Is there a gap in a qutrit chain with the moves 01 ↔ 10, 02 ↔ 11 and 12 ↔ 21?

Each site of an infinite chain has the states |0⟩, |1⟩, |2⟩, and H = Σhᵢ, where hᵢ acts on 2 consecutive sites as P₁ + P₂ + P₃ + P₄, with orthogonal projectors on
P₁: |01⟩ − 2|10⟩
P₂: 3|02⟩ − 2|11⟩
P₃: |12⟩ − 2|21⟩
P₄: the span of |20⟩, |22⟩
Bound Δ, the infimum of the positive spectrum over all finite defects and domain walls between zero-energy states.

All bounds are rounded outwards (lower ones down, upper ones up). The percentage width comes from the printed bounds, as does the percentage after “at least”, which is rounded down.

The moves conserve the count N(1) + 2N(2). Up to period 3, the repeating pattern on which no term acts is 0.

Upper bounds. H maps a finite defect in such patterns only to other shapes and positions of it, and any positive level among these is at least Δ (z is the Bloch phase per step, tried at ±1). A search of hundreds of defects for low levels gave this example:
- …000 1 000… only hops, in steps of 1. On it 5H = 5 − 2z − 2z⁻¹. At z = 1 this is 1/5.

On 3 sites, h₁+h₂ splits the strings on which it acts into connected classes:
001 010 100: [[1,−2,0], [−2,5,−2], [0,−2,4]]/5, eigenvalues 0, 3/5, 7/5
002 011 020 101 110: [[45,−30,0,0,0], [−30,33,0,−26,0], [0,0,110,0,−30], [0,−26,0,65,−26], [0,0,−30,−26,72]]/65, characteristic polynomial (x − 1)(4225x⁴ − 16900x³ + 20449x² − 7098x + 36), eigenvalues 0.00515, 0.587, 1, 1.41, …
012 021 102 111: [[26,−26,−26,0], [−26,97,0,−30], [−26,0,97,−30], [0,−30,−30,40]]/65, eigenvalues 0, 33/65, 97/65, 2
022 112 121 202 211: [[110,−30,0,0,0], [−30,33,−26,0,0], [0,−26,65,0,−26], [0,0,0,110,−30], [0,0,−26,−30,72]]/65, characteristic polynomial (x − 2)(4225x⁴ − 16900x³ + 21749x² − 9698x + 948), eigenvalues 0.134, 0.680, 1.32, 1.87, …
120 201 210: [[6,0,−2], [0,6,−2], [−2,−2,8]]/5, eigenvalues 4/5, 6/5, 2
122 212 221: [[6,−2,0], [−2,5,−2], [0,−2,9]]/5, eigenvalues 3/5, 7/5, 2
200: 1
220 (and 1 more with this spectrum): 2

A short certificate, checked exactly, is M = 0.7{h₁,h₂} + 0.28{h₂,h₃} + 0.02{h₃,h₄} + 0.6{h₁,h₃} + 0.4{h₂,h₄} + {h₁,h₄} + ΣᵢΣ_P aᵢ(P) Pᵢ ≥ 0, where h = ΣP:
projector | a₁, a₂, a₃, a₄ | 1 − Σa
P₁ | 0.28, 0.39, 0.13, 0.01 | 0.19
P₂ | −0.2, 0.6, 0.2, 0.21 | 0.19
P₃ | −0.1, 0.2, 0.4, 0.31 | 0.19
P₄ | 0.1, 0.2, 0.4, 0.11 | 0.19
The anticommutators have total weight 1 at each distance up to 3, as in H², and farther terms commute and have products ≥ 0. So the translates of M add up to at most H² − 0.19H, and Δ ≥ 0.19.

Lower bounds. Let εₘ be the least nonzero level of m consecutive terms with open ends. Terms more than 1 apart commute, so their products are ≥ 0, and ‖h‖ ≤ 1. Squaring the block and adding its translates, as Knabe did, then gives Δ ≥ (mεₘ − 1)/(m − 1), which no length below makes positive. More flexibly, a semidefinite program makes Σᵢⱼhᵢhⱼ/(m − |i − j|) − γΣhᵢ/m + Y⊗1 − 1⊗Y ≥ 0 on the block, where Y acts on the excited states of m − 1 terms, within each class of strings that they connect. Over all translates Y cancels and only distant products are missing, so H² ≥ γH and Δ ≥ γ.
m | largest matrix | εₘ ≥ | in the class of | unknowns in Y | γ | seconds
2 | 5 | 0.00514 | 002 | 5 | fails (≈ −0.41) | 0.01
3 | 12 | 0.00273 | 0012 | 54 | fails (≈ −0.0077) | 0.03
4 | 30 | 0.00294 | 00012 | 376 | 0.199999 | 0.1
5 | 76 | 0.00297 | 000012 | – | not run | 0.04
6 | 196 | 0.00297 | 0000012 | – | not run | 0.1

What mattered at m = 4. Each version of that inequality is limited by a worst block state (uncertified), whose products at distance 0, 1, … add up to about the best γ, in units of its energy. With Y = 0 it has <1, 3, 50, 47% of its energy on successive terms, whereas Y forces equal shares.
version | % of its energy in the leading parts of h | products by distance | γ
Y = 0 | P₂: 48, P₄: 34, P₁: 18 | 1.000, −1.335, 0.016, 0.001 | none
no products beyond distance 1 | P₁: 100 | 1.000, −0.800 | 0.199999
full | P₁: 100 | 1.000, −0.800, ≈0, ≈0 | 0.199999

So 0.199999 ≤ Δ ≤ 1/5, a width of under 0.001% of the upper bound. The level ε₆ ≤ 0.00298, with ≈0, <1, 3, 38, 49, 10% of its energy on successive terms, lies at least 98% below Δ: the ends put it inside the bulk gap.